Casimir bounds for Fe₈ as a sulfide-bridged doubly bridged double cubane

All 8 sites are Fe³⁺ (s = 5/2). H = Σ J Sᵢ·Sⱼ over 14 bonds (model values, cm⁻¹):
J = 400 on 1–2, 1–3, 1–4, 2–3, 2–4, 3–6, 4–5, 5–7, 5–8, 6–7, 6–8, 7–8
J = 200 on 3–4, 5–6
Bound E₀, the lowest of its 1,679,616 energies, by splitting H into solvable pieces.

Bounds, including those in the coupled state's steps, are rounded outwards (lower ones down, upper ones up). Gaps, the slack and its shares come from the printed numbers.

If H is a sum of pieces, E₀ is at least the sum of their lowest eigenvalues. S(A) sums the spins on the sites A, so S(A)² = Σ s(s+1) + 2Σ Sᵢ·Sⱼ. Two such spins of sizes a and b, coupled to c (written a ⊗ b → c), have S(A)·S(B) = [c(c+1) − a(a+1) − b(b+1)]/2. Images are under the 16 symmetries generated by (7 8), (3 4)(5 6), (1 2) and (1 7)(2 8)(3 5)(4 6).

Minimizing each bond, E₀ ≥ −12×400×(5/2)×(5/2 + 1) − 2×200×(5/2)×(5/2 + 1) = −45500. That would need S₃·S(1,2,4,6) = −4×8.75 = −35, below its minimum −27.5.

A star is a site with some of its neighbours. A linear program shares the couplings among stars:
  100 S₃·S(1,2,4,6) ≥ −100×(5/2)×(10 + 1) = −2750; likewise S₄·S(1,2,3,5), S₅·S(4,6,7,8) and S₆·S(3,5,7,8)
  200 S₁·S(2,3,4) ≥ −200×(5/2)×(15/2 + 1) = −4250; likewise S₂·S(1,3,4), S₇·S(5,6,8) and S₈·S(5,6,7)
  100 S₃·S(1,2,6) ≥ −100×(5/2)×(15/2 + 1) = −2125; likewise S₄·S(1,2,5), S₅·S(4,7,8) and S₆·S(3,7,8)
Pairs in several pieces get their full J: 2×200 = 400 on 1–2; 200 + 2×100 = 400 on 1–3; 2×100 = 200 on 3–4; 4×100 = 400 on 3–6 (and pairs equivalent by symmetry). So E₀ ≥ −4×2750 − 4×4250 − 4×2125 = −36500. No weights do better: ⟨Sᵢ·Sⱼ⟩ = −6.25 on 1–2, 3–4, 3–6, 4–5, 5–6, 7–8; −7.5 on 1–3, 1–4, 2–3, 2–4, 5–7, 5–8, 6–7, 6–8 obeys all such inequalities at this energy. But it makes S(1,2,3,4)² = 35 + 2×(−2×6.25 − 4×7.5) = −50, below its minimum 0.

Adding triangles and tetrahedra:
  200 S(1,2,3,4)² ≥ 0; likewise S(5,6,7,8)²
  −200 S₃·S₄ ≥ −200×(5/2)×(5/2) = −1250; likewise S₅·S₆
  400 S₃·S₆ ≥ −400×(5/2)×(5/2 + 1) = −3500; likewise S₄·S₅
Pairs in several pieces get their full J: 400 − 200 = 200 on 3–4 (and pairs equivalent by symmetry). Subtract the squares' s(s+1) terms, 1600×8.75 = 14000. So E₀ ≥ −2×1250 − 2×3500 − 14000 = −23500. Bicliques such as S(1,2)·S(3,4) gain nothing.

S(A)², S(B)² and S(A)·S(B) commute, so mixed pieces are solvable too, bonded or not:
  200 S(1,2)·S(3,4) + 117.5 S(1,2)² + 82.5 S(3,4)² is least at 5 ⊗ 5 → 0: 200×(−30) + 117.5×30 + 82.5×30 = 0 [2 images]
  −55 S(1,2)·S(5,6) + 27.5 S(1,2)² + 17.5 S(5,6)² is least at 5 ⊗ 5 → 10: −55×25 + 27.5×30 + 17.5×30 = −25 [2 images]
  200 S₃·S(1,2,6) + 27.5 S(1,2,6)² is least at 5/2 ⊗ 15/2 → 5: 200×(−21.25) + 27.5×63.75 = −2496.875 [4 images]
Pairs in several pieces get their full J: 235 + 3×55 = 400 on 1–2; 2×200 = 400 on 1–3, 3–6; 55 − 55 = 0 on 1–5; 165 + 35 = 200 on 3–4 (and pairs equivalent by symmetry). Subtract the squares' s(s+1) terms, 1310×8.75 = 11462.5. So E₀ ≥ −2×25 − 4×2496.875 − 11462.5 = −21500.

Any state's mean energy bounds E₀ from above. A collinear state with 3, 4, 7, 8 down frustrates 1–2, 3–4, 5–6, 7–8 and gives −10×2500 + 2×1250 + 2×2500 = −17500. In a coupled state Sᵢ acts as gᵢS(A) (projection theorem), with g = 1 at first. Joining A to B adds the energy K times the product S(A)·S(B), where K = Σ J gᵢgⱼ over the bonds between them:
  Align S(1,2,6) to 15/2: g = 1/3, inner bonds 400×6.25 = 2500.
  Align S(4,7,8) to 15/2: g = 1/3, inner bonds 400×6.25 = 2500.
  S(4,7,8) with S₅, 15/2 ⊗ 5/2 → 5: product (30 − 63.75 − 8.75)/2 = −21.25, K = 3×400×(1/3) = 400, energy −8500; g scales by (63.75 − 21.25)/30 = 17/12 and −5/12.
  S(1,2,6) with S(4,5,7,8), 15/2 ⊗ 5 → 5/2: product (8.75 − 63.75 − 30)/2 = −42.5, K = 4×400×(1/3)×(17/36) + 200×(−5/12)×(1/3) = 6050/27, energy < −9523; g scales by (63.75 − 42.5)/8.75 = 17/7 and −10/7.
  S(1,2,4…8) with S₃, 5/2 ⊗ 5/2 → 0: product (0 − 8.75 − 8.75)/2 = −8.75, K = 3×400×(17/21) + 200×(−85/126) = 52700/63, energy −65875/9.
So E₀ ≤ 2×2500 − 8500 − 9523 − 65875/9 < −20342, with S = 0.

method | certified E₀ | relative gap to −20794
14 bonds | ≥ −45500 | 119%
+ 60 stars | ≥ −36500 | 76%
+ 10 triangles and tetrahedra | ≥ −23500 | 13%
+ 7 bicliques | ≥ −23500 | 13%
8 pieces as above | ≥ −21500 | 3.4%
SDP, ⟨O†O⟩ ≥ 0 for O linear in the spins (7 moments, <0.1 s) | ≥ −24501 | 18%
SDP, O quadratic (67 moments, <0.1 s) | ≥ −20864 | 0.34%
collinear | ≤ −17500 | 16%
coupled | ≤ −20342 | 2.2%
matrix-product state (34 multiplets kept, S = 0, 0.9 s) | ≤ −20794 | 0

Uncertified ⟨Sᵢ·Sⱼ⟩, averaged over images, in the matrix-product state (coupled state in brackets): 6.25 (6.25) on 1–2, −7.13 (−6.89) on 1–3, 5.95 (5.90) on 3–4, −6.70 (−7.08) on 3–6. The last split's slack, −20794 + 21500 = 706, divides among its pieces by how far their means in that state (from unrounded correlations) exceed their minima:
piece | mean | minimum | share with images
200 S(1,2)·S(3,4) + 117.5 S(1,2)² + 82.5 S(3,4)² | 247 | 0 | 70%
−55 S(1,2)·S(5,6) + 27.5 S(1,2)² + 17.5 S(5,6)² | 51 | −25 | 22%
200 S₃·S(1,2,6) + 27.5 S(1,2,6)² | −2482 | −2496.875 | 8%